Which of P, Q, G, T1 and T2 are needed: 8 electrons in 6 orbitals of cytosine

Cytosine (C₄H₅N₃O, SMILES Nc1cc[nH]c(=O)n1, with its heavy atoms numbered from the left). Bond lengths in Å: C6–O 1.21; C2–N8 1.31. We keep 8 electrons in 6 localized RHF/6-31G orbitals, and freeze the other 50. Filled in the mean field: 1 = sp(O), 2 = sp(N8), 3 = π(C6–O), 4 = π(C2–N8). Empty: 5 = π*(C2–N8), 6 = π*(C6–O).

H = Σ h_pq E_pq + ½ Σ (pq|rs)(E_pq E_rs − δ_qr E_ps), where E_pq = a_p†a_q + b_p†b_q, and a and b annihilate up and down electrons. Our bounds are for this finite model, defined by these rounded integrals, with h_pq = h_qp, (pq|rs) = (qp|rs) = (rs|pq) and all others zero. Repulsion integrals under 2 were replaced by their mean field. All energies are in millihartree.
h11 = −3627, h22 = −3101, h33 = −3218, h44 = −2830, h55 = −1834, h66 = −2600, h12 = 15, h34 = −44, h35 = −117, h36 = 271, h45 = 415, h46 = 52, h56 = −73
(11|11) = 870, (11|22) = 205, (11|33) = 620, (11|44) = 201, (11|55) = 153, (11|66) = 424, (22|22) = 735, (22|33) = 242, (22|44) = 506, (22|55) = 371, (22|66) = 326, (33|33) = 612, (33|44) = 247, (33|55) = 182, (33|66) = 472, (44|44) = 501, (44|55) = 404, (44|66) = 339, (55|55) = 492, (55|66) = 242, (66|66) = 511
(13|13) = 80, (16|16) = 38, (24|24) = 43, (25|25) = 18, (26|26) = 11, (34|34) = 10, (35|35) = 5, (36|36) = 127, (45|45) = 93, (46|46) = 53, (56|56) = 14
(11|12) = 7, (11|34) = −7, (11|35) = 39, (11|36) = −190, (11|45) = −28, (11|46) = 46, (11|56) = −18, (22|12) = −5, (22|34) = −15, (22|35) = 7, (22|36) = 43, (22|45) = −121, (22|46) = −91, (22|56) = 65, (33|34) = 10, (33|35) = 33, (33|36) = −117, (33|45) = −35, (33|46) = 56, (33|56) = −13, (44|12) = −4, (44|34) = −9, (44|36) = 54, (44|45) = −75, (44|46) = −68, (44|56) = 49, (55|12) = −3, (55|34) = −18, (55|35) = −19, (55|36) = 34, (55|45) = 42, (55|46) = −54, (55|56) = 20, (66|34) = 27, (66|35) = 17, (66|36) = 22, (66|45) = −56, (66|46) = 51, (66|56) = 6
(12|36) = −2, (13|14) = −7, (13|15) = 7, (13|16) = −53, (14|16) = 6, (15|16) = −5, (23|24) = −5, (23|25) = 3, (23|26) = 3, (24|25) = −26, (24|26) = −20, (25|26) = 13, (34|36) = 20, (34|45) = −2, (34|46) = 18, (34|56) = −3, (35|36) = −15, (35|45) = −13, (36|45) = −9, (36|46) = 6, (36|56) = 12, (45|46) = 23, (45|56) = −27, (46|56) = −21

We want the energy E of the lowest singlet to within 0.7. In which order should the standard conditions be added, and which make others redundant? The variational 2-RDM (two-electron reduced density matrix) lower bound, or bootstrap, is a semidefinite program. Its unknowns are the one- and two-body moments (expectation values), and it minimizes ⟨H⟩ under conditions that the true state meets. The moments that it finds, the minimizer, need not be those of any state. They can be taken real, and averaged over spin rotations and the changes of orbitals' signs that leave H unchanged. They obey the sum rules ⟨N⟩ = 8, ⟨E_pq N⟩ = 8⟨E_pq⟩ and ⟨S²⟩ = 0, with ⟨b_p†a_q S₊⟩ = 0 since S₊ = Σ a_p†b_p annihilates a singlet. The usual conditions are ⟨O†O⟩ ≥ 0 for every O that removes two electrons (the P condition), adds two (Q) or moves one (G), and each splits into a singlet and a triplet block by the spin of O. We start with P alone. We leave aside doublet T2, which is by far the largest block. At each step we try several further conditions, and keep the cheapest that meets the target, or else the cheapest that gains at least three quarters as much as the best.

For orbital 1, say, α1 = a1†a1, β1 = b1†b1, α1′ = 1 − α1, n1 = E11, m1 = 2 − n1, S1 is its spin, and z1, s1 and d1 project on zero, single and double occupation. A configuration lists the number of electrons in each orbital. The upper bound comes from a trial state, here the lowest singlet eigenvector, at −15047.898. Its main configurations, with their weights rounded down, are 222200 96.2%, 220202 1.7%, 222020 0.89%, 221201 0.27%, 222110 0.17%, 220211 0.13%. Numbers are computed in floating point unless they are called proved. Proved bounds are rounded outwards. Unproved energies and gains can be off by 1 in their last digit, as we round them so that they add up. Working uses the printed numbers, an expectation value given without working uses the unrounded moments, and a 0 may be a small number rounded.

Step 1. P alone gives −21174.456, which leaves a gap of 6126.558. We show a few of the moments, rounded, in units of 10⁻³. We mostly pick ones that differ a lot from the trial state's, or that a test below depends on.
moment | meaning | trial state | minimizer
m1 | holes in sp(O) | 1 | −2000
m2 | holes in sp(N8) | 1 | −2000
z1 | sp(O) empty | 0 | −2998
z2 | sp(N8) empty | 0 | −2998
m1m2 | holes in sp(O) times holes in sp(N8) | 0 | 15996
S1·S2 | spin correlation of sp(O) and sp(N8) | 0 | −2997
E31² | a pair from sp(O) to π(C6–O) | 5 | 0
Against the trial state, the minimizer changes the terms of H that move no electrons by −6190.88. Among the others, it saves most on moving an electron from sp(O) to sp(N8) (−4.91).

To find the numbered tests, we scan thousands of simple inequalities at the minimizer, and pick a few that it breaks, favouring short ones with a large estimated gain.

(1) This tests a diagonal element of Q on sp(O), with u = a1†b1†.
⟨u†u⟩ = ⟨α1′β1′⟩ = ⟨z1⟩ = −2998, which is impossible. The trial state gives 0.3.

(2) An odd number of electrons in sp(O), sp(N8) and π(C2–N8) leaves a net spin. With Y = m1 − m2 − m4 + 1 and T = S1 + S2 + S4, Y + 2Tz is odd, so its square is at least 1, and averaging over rotations gives 3Y² + 4T² ≥ 3.
⟨Y²⟩ = ⟨1 + 3 m1 − m2 − m4 + 2 z1 + 2 z2 + 2 z4 − 2 m1m2 − 2 m1m4 + 2 m2m4⟩ = 1000 + 3(−2000) − (−2000) − 2000 + 2(−2998) + 2(−2998) + 2(1000) − 2(15996) − 2(−4000) + 2(−4000) = −46984
⟨T²⟩ = ⟨¾ s1 + ¾ s2 + ¾ s4 + 2 S1·S2 + 2 S1·S4 + 2 S2·S4⟩ = ¾(3996) + ¾(3996) + ¾(0) + 2(−2997) + 2(0) + 2(0) = 0
⟨3Y² + 4T² − 3⟩ = 3(−46984) + 4(0) − 3000 = −143952, which is impossible. The trial state gives 6.9.

Erdahl's T1 condition is ⟨O†O + OO†⟩ ≥ 0 for any sum O of products of three annihilators. The three-body terms cancel. T2 is like T1, but for products of a creator followed by two annihilators. Doublet or quartet limits O to that spin.
A condition's cost is its number of Lagrange multipliers: one for an equation or inequality, and r(r + 1)/2 for each spin block with r rows, which makes 2034 for P, Q and G. Its least eigenvalue is that of its matrix at the current minimizer, in the moments' units, with a row for each distinct product of operators. Its gain is the rise in the bound when we add it and solve again.
condition | cost | least eigenvalue | gain
singlet Q | 231 | −3000 | 4240.821
triplet Q | 120 | −1000 | 3179.382
singlet G | 666 | −12000 | 6108.575
triplet G | 666 | −6000 | 5037.604
doublet T1 | 2485 | −3000 | 5047.499
quartet T1 | 210 | −1000 | 3179.380
quartet T2 | 4095 | −6000 | 6079.322
We keep singlet G, and the gap falls to 17.983.

Step 2.
moment | meaning | trial state | minimizer
d6 | π*(C6–O) doubly occupied | 19 | 40
m4n6 | holes in π(C2–N8) times electrons in π*(C6–O) | 8 | 79
S2·S3 | spin correlation of sp(N8) and π(C6–O) | 0 | −19
E61² | a pair from sp(O) to π*(C6–O) | −33 | −129
E63² | a pair from π(C6–O) to π*(C6–O) | −261 | −340
With K = n5 + n6 electrons excited, ⟨K(K − 1)⟩/⟨K⟩ would be 1 for double excitations alone. It is 0.96 in the trial state and 2.12 in the minimizer, whose excitations come in larger bunches.

(3) This tests the amplitude for moving a pair from sp(O) to π*(C6–O) with the Q operators u = a1†b1† and v = a6†b6†.
⟨u†u⟩ = ⟨α1′β1′⟩ = ⟨z1⟩ = −1, which is already impossible
⟨v†v⟩ = ⟨α6′β6′⟩ = ⟨1 − n6 + d6⟩ = 1000 − 75 + 40 = 965
⟨u†v⟩ = ⟨a6†b6†b1a1⟩ = ⟨½ E61²⟩ = ½(−129) = −64.5
For O = 20u + v, ⟨O†O⟩ = 400(−1) + 965 + 40(−64.5) = −2015, which is impossible. The trial state gives 440.

(4) This tests the amplitude for moving an electron from π(C6–O) to π*(C6–O) with the T2 operators u = b6†a1a6, v = b1†a3a6 and w = b3†a1a6, writing (u,v) for ⟨u†v + vu†⟩.
(u,u) = ⟨α1α6β6′ + α1′α6′β6⟩ = ⟨½ n6 − d6 + ⅔ S1·S6⟩ = ½(75) − 40 + ⅔(−5) ≈ −5.8, which is already impossible
(v,v) = ⟨β1′α3α6 + β1α3′α6′⟩ = ⟨½ m3 − ¼ m1m3 + ¼ m1n6 − ¼ m3n6 + ⅓ S1·S3 + ⅓ S1·S6 + ⅓ S3·S6⟩ = ½(59) − ¼(4) + ¼(5) − ¼(114) + ⅓(−1) + ⅓(−5) + ⅓(−9) = −3.75, which is already impossible
(w,w) = ⟨α1β3′α6 + α1′β3α6′⟩ = ⟨½ m1 − ¼ m1m3 − ¼ m1n6 + ¼ m3n6 + ⅓ S1·S3 + ⅓ S1·S6 + ⅓ S3·S6⟩ = ½(3) − ¼(4) − ¼(5) + ¼(114) + ⅓(−1) + ⅓(−5) + ⅓(−9) = 22.75
(u,v) = ⟨−a3†b6†b1a1⟩ = ⟨−½ E31E61⟩ = −½(20) = −10
(u,w) = ⟨b6†b3α1′ − b6†b3α6⟩ = ⟨−½ E63n6 + ⅓ E63m1 − ⅙ E61E13⟩ = −½(−23) + ⅓(0) − ⅙(−5) ≈ 12.3
(v,w) = ⟨−a3†b3†b1a1⟩ = ⟨−½ E31²⟩ = −½(−15) = 7.5
For O = 2u + v − w, (O,O) = 4(−5.8) + (−3.75) + 22.75 + 4(−10) − 4(12.3) − 2(7.5) ≈ −108, which is impossible. The trial state gives 13.8.

condition | cost | least eigenvalue | gain
singlet Q | 231 | −67 | 11.452
triplet Q | 120 | −8.9 | 3.586
triplet G | 666 | −41 | 9.024
doublet T1 | 2485 | −62 | 13.176
quartet T1 | 210 | −9.5 | 2.298
quartet T2 | 4095 | −61 | 16.261
We keep doublet T1, and the gap falls to 4.807.

Step 3. The unit is now 10⁻⁴.
moment | meaning | trial state | minimizer
m2 | holes in sp(N8) | 8 | 84
m2m3 | holes in sp(N8) times holes in π(C6–O) | 0 | 109
S2·S3 | spin correlation of sp(N8) and π(C6–O) | 0 | −69
E54² | a pair from π(C2–N8) to π*(C2–N8) | −1906 | −2162
E61² | a pair from sp(O) to π*(C6–O) | −325 | −870

(5) This tests the amplitude for moving a pair from π(C6–O) to π*(C6–O) with the T2 operators u = b2†a3b3, v = b2†a1b1 and w = b2†a6b6.
(u,u) = ⟨β2′α3β3 + β2α3′β3′⟩ = ⟨½ m2 + z3 − ½ m2m3⟩ = ½(84) + 148 − ½(109) = 135.5
(v,v) = ⟨α1β1β2′ + α1′β1′β2⟩ = ⟨½ m2 + z1 − ½ m1m2⟩ = ½(84) + 4 − ½(−10) = 51
(w,w) = ⟨β2′α6β6 + β2α6′β6′⟩ = ⟨1 − ½ m2 − n6 + d6 + ½ m2n6⟩ = 10000 − ½(84) − 557 + 235 + ½(90) = 9681
(u,v) = ⟨a3†b3†b1a1⟩ = ⟨½ E31²⟩ = ½(−16) = −8
(u,w) = ⟨a6†b6†b3a3⟩ = ⟨½ E63²⟩ = ½(−2691) = −1345.5
(v,w) = ⟨a6†b6†b1a1⟩ = ⟨½ E61²⟩ = ½(−870) = −435
For O = 6u + 3v + w, (O,O) = 36(135.5) + 9(51) + 9681 + 36(−8) + 12(−1345.5) + 6(−435) = −4026, which is impossible. The trial state gives 975.

(6) This tests the amplitude for moving a pair from π(C6–O) to π*(C6–O) with the Q operators u = a3†b3†, v = a1†b1† and w = a6†b6†.
⟨u†u⟩ = ⟨α3′β3′⟩ = ⟨z3⟩ = 148
⟨v†v⟩ = ⟨α1′β1′⟩ = ⟨z1⟩ = 4
⟨w†w⟩ = ⟨α6′β6′⟩ = ⟨1 − n6 + d6⟩ = 10000 − 557 + 235 = 9678
⟨u†v⟩ = ⟨a3†b3†b1a1⟩ = ⟨½ E31²⟩ = ½(−16) = −8
⟨u†w⟩ = ⟨a6†b6†b3a3⟩ = ⟨½ E63²⟩ = ½(−2691) = −1345.5
⟨v†w⟩ = ⟨a6†b6†b1a1⟩ = ⟨½ E61²⟩ = ½(−870) = −435
For O = 6u + 5v + w, ⟨O†O⟩ = 36(148) + 25(4) + 9678 + 60(−8) + 12(−1345.5) + 10(−435) = −5870, which is impossible. The trial state gives 756.

condition | cost | least eigenvalue | gain
singlet Q | 231 | −129 | 3.875
triplet Q | 120 | −9.8 | 0.461
triplet G | 666 | −36 | 1.578
quartet T1 | 210 | −8.0 | 0.146
quartet T2 | 4095 | −104 | 3.745
We keep singlet Q, and the gap falls to 0.932.

Step 4.
moment | meaning | trial state | minimizer
z1 | sp(O) empty | 3 | 8
m2m4 | holes in sp(N8) times holes in π(C2–N8) | 0 | −15
m4n6 | holes in π(C2–N8) times electrons in π*(C6–O) | 82 | 119
n5n6 | electrons in π*(C2–N8) times electrons in π*(C6–O) | 42 | 76
E61² | a pair from sp(O) to π*(C6–O) | −325 | −530
Against the trial state, the minimizer changes the terms of H that move no electrons by +1.11. Among the others, it saves most on moving a pair from sp(O) to π*(C6–O) (−0.78), then a pair from π(C2–N8) to π*(C6–O) (−0.61), then a pair from π(C2–N8) to π*(C2–N8) (−0.26).

(7) An odd number of electrons in π(C6–O) leaves a net spin. With Y = m3 − 1 and T = 2 S1 + S3, Y + 2Tz is odd, so 3Y² + 4T² ≥ 3.
⟨Y²⟩ = ⟨1 − m3 + 2 z3⟩ = 10000 − 427 + 2(190) = 9953
⟨T²⟩ = ⟨3 s1 + ¾ s3 + 4 S1·S3⟩ = 3(−3) + ¾(47) + 4(−5) = 6.25
⟨3Y² + 4T² − 3⟩ = 3(9953) + 4(6.25) − 30000 = −116, which is impossible. The trial state gives 0.

(8) This tests the spins and occupations of sp(N8) and π(C2–N8) with the Q operators u = a2†b4† and v = b2†a4†.
⟨u†u⟩ = ⟨α2′β4′⟩ = ⟨¼ m2m4 − ⅓ S2·S4⟩ = ¼(−15) − ⅓(−4) ≈ −2.4, which is already impossible
⟨v†v⟩ = ⟨β2′α4′⟩ = ⟨¼ m2m4 − ⅓ S2·S4⟩ = ¼(−15) − ⅓(−4) ≈ −2.4, which is already impossible
⟨u†v⟩ = ⟨−a2†b4†b2a4⟩ = ⟨⅔ S2·S4⟩ = ⅔(−4) ≈ −2.7
For O = u + v, ⟨O†O⟩ = −2.4 + (−2.4) + 2(−2.7) = −10.2, which is impossible. The trial state gives 0.1.

condition | cost | least eigenvalue | gain
triplet Q | 120 | −6.3 | 0.710
triplet G | 666 | −6.7 | 0.339
quartet T1 | 210 | −4.9 | 0.207
quartet T2 | 4095 | −8.8 | 0.754
The last addition has raised the gain of triplet Q from 0.461 to 0.710. We keep triplet Q, and the gap falls to 0.222.

That meets the target. Have later blocks made earlier ones redundant? We try without each, as long as one of P, Q and G stays whole to keep the moments bounded.
without | cost saved | gap
singlet P | 231 | 0.222
triplet P | 120 | 0.222
singlet G | 666 | 0.512
doublet T1 | 2485 | 3.875
singlet Q | 231 | 4.346
triplet Q | 120 | 0.932
We drop singlet G, the most costly that the target can spare.

without | cost saved | gap
singlet P | 231 | 0.517
triplet P | 120 | 0.512
doublet T1 | 2485 | 13.865
singlet Q | 231 | 435.024
triplet Q | 120 | 189.880
We drop singlet P.

without | cost saved | gap
triplet P | 120 | 0.517
doublet T1 | 2485 | 535.341
We drop triplet P.

without | cost saved | gap
doublet T1 | 2485 | 535.341
The target needs each of these.

T2′ extends T2 by letting each of its two squares add its own single annihilators, on any of the same orbitals, to O.
We are left with doublet T1, singlet Q and triplet Q, which cost 2836 and leave 0.517. For comparison, P, Q and G leave 1.655, and all nine blocks leave 0.026. Adding all of T2′ to those, at a cost of 30201, would leave 0.001.

For the conditions that we kept, the Lagrange multipliers write H as a constant plus terms with nonnegative expectation values (a sum-of-squares certificate, too long to print). Rounding them and the trial state, checking in exact arithmetic and rounding the result outwards proves −15048.415 ≤ E ≤ −15047.898.
Evaluating the certificate in the trial state shows where the remaining gap is, rounded so as to add up: 0.371 in doublet T1, 0.145 in singlet Q and 0.001 in triplet Q.